How much charge puts BBe⁸⁺'s 1sσ level at −28.125?

An electron in ℝ³ has H = −½Δ − λ(5/r_A + 4/r_B) in atomic units, with A and B fixed 0.2 apart. 1sσ is the lowest level with axial angular momentum 0. We enclose the coupling λ at which its energy is −28.125.

Bounds are rounded outwards (lower ones down, upper ones up), and the denominator ⟨P·WP⟩ is rounded down. Gaps come from the printed bounds.

Put ξ = (r_A+r_B)/0.2, η = (r_B−r_A)/0.2 and ψ = e^(−0.75ξ)P(ξ,η). Times 2r_Ar_B, the equation becomes LP = λWP, with W = 1.8ξ + 0.2η ≥ 1.6 and
LP = −(ξ²−1)(P_ξξ − 1.5P_ξ) − 2ξ(P_ξ − 0.75P) − (1−η²)(P_ηη − 0.5625P) + 2ηP_η.
L is symmetric for the weight e^(−1.5ξ), under which ξ and η are independent, with ⟨ξ⟩ = 5/3, ⟨ξ²⟩ = 29/9, ⟨ξ³⟩ = 67/9, ⟨ξ⁴⟩ = 563/27, ⟨η²⟩ = 1/3, ⟨η⁴⟩ = 1/5, ⟨η⁶⟩ = 1/7 and ⟨η⁸⟩ = 1/9.

λ is the lowest eigenvalue of this problem, and Temple's bound needs a floor ρ under the second. The values of 1/λ are the eigenvalues of the attraction relative to −½Δ + 28.125. For one charge Z they are (2/15)Z times 1 (once), 1/2, 1/3, …, from hydrogen's levels at m = 0. By Weyl's inequality, the sum's second is at most A's second plus B's first. So 1/λ₂ ≤ (2/3)(1/2) + (8/15)(1), and ρ = 15/13 will do. Adding the two top ones already gives λ ≥ 5/6.

L acts as
L(1) = 0.5625 + 1.5ξ − 0.5625η²,
L(η²) = −2 + 6.5625η² + 1.5ξη² − 0.5625η⁴,
L(ξ) = −1.5 − 1.4375ξ + 3ξ² − 0.5625ξη²,
L(η) = 2.5625η + 1.5ξη − 0.5625η³,
so P = 19 + ξ + 2η + 2η² has LP = 5.1875 + 27.0625ξ + 5.125η + 3ξ² + 3ξη + 2.4375η² + 2.4375ξη² − 1.125η³ − 1.125η⁴ and WP = 34.2ξ + 3.8η + 1.8ξ² + 3.8ξη + 0.4η² + 3.6ξη² + 0.4η³.
Then ⟨P·LP⟩/⟨P·WP⟩ ≈ 1346.429/1412.764, the mean, is between 0.95304 and 0.95305, so λ ≤ 0.95305. The residual f = LP − 0.95WP is
5.1875 − 5.4275ξ + 1.515η + 1.29ξ² − 0.61ξη + 2.0575η² − 0.9825ξη² − 1.505η³ − 1.125η⁴.
Averaged over η, f² is about 32.194 − 65.452ξ + 47.903ξ² − 14.848ξ³ + 1.6641ξ⁴, and its exact coefficients give ⟨f²⟩ ≤ 1.63. The variance is at most ⟨f²/W⟩/⟨P·WP⟩, and W ≥ 1.6 puts that under 1.63/(1.6×1412.764) ≤ 0.000722. Temple's bound, mean − variance/(ρ − mean), is λ ≥ 0.95304 − 0.000722/(15/13 − 0.95305) ≥ 0.9494.

Goerisch's device recovers what W ≥ 1.6 wastes: for any polynomial w, ⟨f²/W⟩ ≤ 2⟨fw⟩ − ⟨Ww²⟩ + ⟨(f−Ww)²⟩/1.6. From 1.02 at w = 0, the best w of degrees (0,1) in ξ and η gives 0.944 (λ ≥ 0.94971), (1,2) gives 0.576 (λ ≥ 0.95100), (1,4) gives 0.562 (λ ≥ 0.95105), (2,6) gives 0.386 (λ ≥ 0.95167) and (4,8) gives 0.327 (λ ≥ 0.95188).

At w = 0, dropping any term but the 19 from 19 + ξ + 2η + 2η² leaves [0.920, 0.955] without 2η², [0.933, 0.955] without ξ and [0.938, 0.956] without 2η.

Lehmann's method maximizes Temple's bound over all P of given degrees in ξ and η, still with ρ = 15/13. The small w has the same degrees as P, and the large w, which the gap refers to, one more in ξ and two more in η. Each row raises whichever degree turns out to help more.
degrees | λ ≥ (small w) | λ ≥ (large w) | λ ≤ | gap/λ | time
(0,0) | 0.898 | 0.921 | 0.959 | 4.0% | 2 ms
(1,0) | 0.913 | 0.932 | 0.957 | 2.6% | 6 ms
(1,1) | 0.923 | 0.935 | 0.955 | 2.1% | 7 ms
(1,2) | 0.9511 | 0.9518 | 0.9531 | 0.14% | 20 ms
(2,2) | 0.95249 | 0.95266 | 0.95294 | 0.029% | 40 ms
(3,2) | 0.95271 | 0.95280 | 0.95294 | 0.015% | 50 ms
(3,3) | 0.952847 | 0.952875 | 0.952928 | 0.0056% | 0.1 s
(4,3) | 0.952892 | 0.952904 | 0.952927 | 0.0024% | 0.2 s
(4,4) | 0.952910 | 0.952915 | 0.952926 | 0.0012% | 0.3 s

By scaling, charges 5 and 4 at the distance 0.2λ have the energy (−28.125)/λ². By the virial theorem, distance times energy falls as they part, so BBe⁸⁺ at 0.2 has 1sσ below (−28.125)/0.952926 ≤ −29.51.